Two bosons on a ring with two barriers

Two bosons (ħ = m = 1) move in the continuum on a ring of circumference 8, with −4 ≤ x ≤ 4, in the potential v(x) = 0.2χ[−1.25, −0.75] + 0.2χ[0.5, 1.5], where χ is 1 on its interval and 0 elsewhere. They have the Gaussian repulsion w(r) = exp(−r²) along the chord r = (8/π)|sin(πΔx/8)|. E is the lowest level without flux. What does a flux Φ of half a quantum do?

Bounds, including those on w and one-particle levels, are rounded outwards (lower ones down, upper ones up). Tabulated gaps come from the printed numbers.

The lowest one-particle levels are:
Φ | orbital | free wavenumber | energy to first order in v | certified at least
0 | 1 | 0 | 0 + 0.037 | 0.032
0 | 2, 3 | ±(1/4)π | 0.308 + 0.037 ± 0.010 | 0.335, 0.357
0 | 4, 5 | ±(1/2)π | 1.234 + 0.038 ± 0.027 | 1.243, 1.299
½ | 1, 2 | ±(1/8)π | 0.077 + 0.037 ± 0.027 | 0.086, 0.138
Dropping w gives E ≥ 2 × 0.032 = 0.064, and w ≥ w(8/π) ≥ 0.001 raises that to 0.065.

A preliminary trial state gives E ≤ 0.21. Bazley's inequality w ≥ P[P(w + c)⁻¹P]⁻¹P − c holds for any projection P and shift c > 0. If P keeps the orbital products with energy under the cutoff 0.21 + c, all others stay at or above 0.21, and a finite matrix gives the bound. For the orbitals (1,1) alone, ⟨w⟩ ≈ 0.243 would become 1/4.260 − 0.15 ≈ 0.085 at c = 0.15. The cutoff 0.36 keeps one state and gives 0.148. The final trial state's main configurations in the first eight orbitals have these uncertified weights.
orbitals | energy | in that matrix's lowest state | in the final trial state
(1,1) | 2 × 0.032 = 0.064 | 1.0000 | 0.8962
(2,2) | 2 × 0.335 = 0.670 | left out | 0.0500
(3,3) | 2 × 0.357 = 0.714 | left out | 0.0396
(1,3) | 0.032 + 0.357 = 0.389 | left out | 0.0111
(1,2) | 0.032 + 0.335 = 0.367 | left out | 0.0020
(4,4) | 2 × 1.243 = 2.486 | left out | 0.0005
(5,5) | 2 × 1.299 = 2.598 | left out | 0.0004
all others | – | under 0.0005 | 0.0002

Rayleigh–Ritz gives upper bounds, and gaps are relative to w's effect, 0.146.
c | cutoff | states | lower | upper | gap | time
0.15 | 0.36 | 1 | 0.14 | 0.31 | 116% | 20 ms
1 | 1.21 | 6 | 0.2068 | 0.2124 | 3.8% | 30 ms
3 | 3.21 | 21 | 0.20969 | 0.20989 | 0.14% | 30 ms
10 | 10.21 | 55 | 0.2097741 | 0.2097758 | 0.0012% | 30 ms
At the fixed cutoff 3.21, c = 0.15 gives 0.207975, c = 1.5 gives 0.209536, c = 3 gives 0.209697 and c = 3.3 gives only the omitted states' 3.21 − 3.3 = −0.09. Altogether 0.2097741 ≤ E ≤ 0.2097758. Even without w, the enclosures of the orbital energies would leave a gap of 1.3×10⁻⁶.

The same method encloses the other state.
state | bound without w | main orbitals and weight | lower | upper | minus E
lowest level at Φ = ½ | 0.172 | (1,1), 56% | 0.3518378 | 0.3518395 | [0.1420620, 0.1420654]
The flux raises the ground state by between 0.1420620 and 0.1420654.

Other repulsions give:
w | ground state at Φ = 0 | at Φ = ½ | shift
0.1 exp(−r²) | [0.08720, 0.08722] | [0.20451, 0.20452] | [0.11729, 0.11732]
0.25 exp(−r²) | [0.11702, 0.11703] | [0.24476, 0.24477] | [0.12773, 0.12775]
0.5 exp(−r²) | [0.15654, 0.15655] | [0.29370, 0.29371] | [0.13715, 0.13717]
1.5 exp(−r²) | [0.24368, 0.24369] | [0.38621, 0.38622] | [0.14252, 0.14254]